A one-dimensional cluster ABCD with contact forces

The real line holds one particle A of mass 1, one particle B of mass 1, one particle C of mass 4 and one particle D of mass 1. H = Σpᵢ²/2mᵢ + Σgᵢⱼδ(xᵢ − xⱼ) over six pairs (ħ = 1), where g(AB) = −1, g(AC) = −3, g(AD) = 1, g(BC) = 0, g(BD) = −2 and g(CD) = −3. Is ABCD stable, and where is the bottom E of its spectrum?

Decimal bounds, including those on the margin of stability, are rounded outwards (lower ones down, upper ones up). Percentages come from the printed bounds.

A pair of reduced mass μ has the cusp exp(−κ|x|), with κ = −μg: κ(AB) = 1 × 1/2 = 1/2, κ(AC) = 3 × 4/5 = 12/5, κ(AD) = −1 × 1/2 = −1/2, κ(BC) = 0 × 4/5 = 0, κ(BD) = 2 × 1/2 = 1 and κ(CD) = 3 × 4/5 = 12/5. So AB is bound at −½ × 1/2 × 1 = −1/4, AC is bound at −½ × 12/5 × 3 = −18/5, BD is bound at −½ × 1 × 2 = −1 and CD is bound at −½ × 12/5 × 3 = −18/5.

Hall–Post: the internal kinetic energy is the sum of the pairs' relative ones with weights (mᵢ + mⱼ)/7, and each weight divides that pair's energy. Dropping the AD repulsion leaves E ≥ −(1/4)/(2/7) − (18/5)/(5/7) − 1/(2/7) − (18/5)/(5/7) = −2891/200 = −14.4550.

Barta: E is at least the least Hψ/ψ of any positive ψ. The product ψ of the six cusps cancels every δ, and decays in each gap at the rate a = Σκ of the pairs spanning it. With vᵢ = −∂ᵢ ln ψ/mᵢ, the twelve orderings up to reflection have
ordering | a | v | Hψ/ψ = −Σ½mv² | probability, rounded to sum to 1
ABCD | 12/5, 29/10, 29/10 | −12/5, −1/2, 0, 29/10 | −721/100 | 0.0860
ABDC | 12/5, 29/10, 24/5 | −12/5, −1/2, −19/10, 6/5 | −769/100 | 0.0520
ACBD | 12/5, 12/5, 29/10 | −12/5, 0, −1/2, 29/10 | −721/100 | 0.1040
ACDB | 12/5, 12/5, 3/2 | −12/5, 0, 9/10, 3/2 | −441/100 | 0.2010
ADBC | 12/5, 63/10, 24/5 | −12/5, −39/10, 3/2, 6/5 | −1449/100 | 0.0239
ADCB | 12/5, 63/10, 3/2 | −12/5, −39/10, 6/5, 3/2 | −1449/100 | 0.0766
BACD | 3/2, 29/10, 29/10 | −3/2, −7/5, 0, 29/10 | −631/100 | 0.1376
BADC | 3/2, 29/10, 24/5 | −3/2, −7/5, −19/10, 6/5 | −679/100 | 0.0832
BCAD | 3/2, 63/10, 29/10 | −3/2, −6/5, 17/5, 29/10 | −1399/100 | 0.0634
BDAC | 3/2, 12/5, 24/5 | −3/2, −9/10, −12/5, 6/5 | −729/100 | 0.1005
CABD | 24/5, 12/5, 29/10 | −6/5, 12/5, −1/2, 29/10 | −1009/100 | 0.0520
CBAD | 24/5, 63/10, 29/10 | −6/5, −3/2, 17/5, 29/10 | −1399/100 | 0.0198
The least value, in ADBC and ADCB, proves E ≥ −1449/100 = −14.4900. The probabilities go as 1/Πa, and averaging with their unrounded values gives E ≤ −83331/10460 ≤ −7.9666.

The v need not be a gradient. Squaring ∂ᵢ + mᵢvᵢ proves E ≥ −max Σ½mv² whenever the separation speeds of two neighbours, before and after their exchange, add up to at least −2g: 2 for AB, 6 for AC, −2 for AD, 0 for BC, 4 for BD and 6 for CD. The optimum rounds to this, with v reversed and negated in mirror images.
ordering | v | Σ½mv²
ABCD | −2.59, −0.47, −0.02, 3.15 | 8.42655
ABDC | −2.52, −1.21, −1.52, 1.31 | 8.49465
ACBD | −2.75, 0.03, −0.42, 3.03 | 8.4617
ACDB | −2.83, −0.32, 1.77, 2.32 | 8.4669
ADBC | −1.7, −3.06, 1.25, 0.88 | 8.45685
ADCB | −1.74, −3.03, 0.88, 1.25 | 8.4343
BACD | −1.93, −2.05, 0.26, 2.96 | 8.4797
BADC | −2.03, −1.34, −1.97, 1.33 | 8.4365
BCAD | −1.24, −0.9, 2.79, 2.08 | 8.44405
BDAC | −2.17, −0.82, −2.19, 1.3 | 8.4687
CABD | −1.19, 2.03, 0.03, 2.68 | 8.4843
CBAD | −0.91, −1.25, 2.75, 2.11 | 8.44475
In ACDB, for instance, AC has 2.51 + 3.49 = 6 with CADB, CD has 2.09 + 3.91 = 6 with ADCB and DB has 0.55 + 3.45 = 4 with ACBD. Hence E ≥ −8.49465.

For an upper bound, let the rate in a gap depend freely on the two groups that it separates: a = 2.5 for A–BCD, 1.8 for B–ACD, 5 for C–ABD, 2.9 for D–ABC, 3.4 for AB–CD, 3 for AC–BD and 5.7 for AD–BC.
ordering | probability, rounded to sum to 1 | v | Σ½mv² | contacts Σga
ABCD | 0.0939 | −2.5, −0.9, 0.125, 2.9 | 7.766 | −2.5 − 8.7 = −11.2
ABDC | 0.0545 | −2.5, −0.9, −1.6, 1.25 | 7.935 | −2.5 − 6.8 − 15 = −24.3
ACBD | 0.1064 | −2.5, −0.125, 0.1, 2.9 | 7.366 | −7.5 − 5.8 = −13.3
ACDB | 0.1715 | −2.5, −0.125, 1.2, 1.8 | 5.496 | −7.5 − 9 − 3.6 = −20.1
ADBC | 0.0325 | −2.5, −3.2, 0.7, 1.25 | 11.62 | 2.5 − 11.4 = −8.9
ADCB | 0.0903 | −2.5, −3.2, 0.975, 1.8 | 11.77 | 2.5 − 17.1 = −14.6
BACD | 0.1305 | −1.8, −1.6, 0.125, 2.9 | 7.136 | −1.8 − 10.2 − 8.7 = −20.7
BADC | 0.0757 | −1.8, −1.6, −1.6, 1.25 | 7.305 | −1.8 + 3.4 − 15 = −13.4
BCAD | 0.0778 | −1.8, −0.975, 2.8, 2.9 | 11.65 | −17.1 + 2.9 = −14.2
BDAC | 0.0857 | −1.8, −1.2, −2, 1.25 | 7.465 | −3.6 + 3 − 15 = −15.6
CABD | 0.0532 | −1.25, 2, 0.1, 2.9 | 9.335 | −15 − 3 − 5.8 = −23.8
CBAD | 0.0280 | −1.25, −0.7, 2.8, 2.9 | 11.50 | −5.7 + 2.9 = −2.8
The unrounded entries give E ≤ −8.1707, and sums of 3, 8 and 24 such functions give −8.1892, −8.2454 and −8.2778 (1.1 s).

Against E ≤ −8.2778, relative gaps are 75% for Hall–Post, 75% for Barta and 2.2% for the unrounded v, whose bound is −8.4577 (30 ms). Dropping the AD repulsion lowers that to −9.632. Uncertified, the optimum's multipliers (and the trial state) give probability 0.137 (0.161) to ACDB, 0.120 (0.133) to BACD and 0.105 (0.100) to ACBD, the trial state's three likeliest orderings, while ⟨δ⟩ is 1.06 (1.06) for AB, 2.31 (2.30) for AC, 1.00 (1.09) for AD, 1.09 (1.17) for BC, 1.36 (1.30) for BD and 2.40 (2.35) for CD.

The same bound on the fragments gives thresholds of at least −6.2501 for B + ACD, at least −5.0242 for A + BCD, −23/5 for AC + BD, at least −3.9923 for D + ABC, −77/20 for AB + CD, at least −1.1183 for C + ABD and 0 for AD + BC. So ABCD is stable, by at least 2.0277, or about 24% of |E|.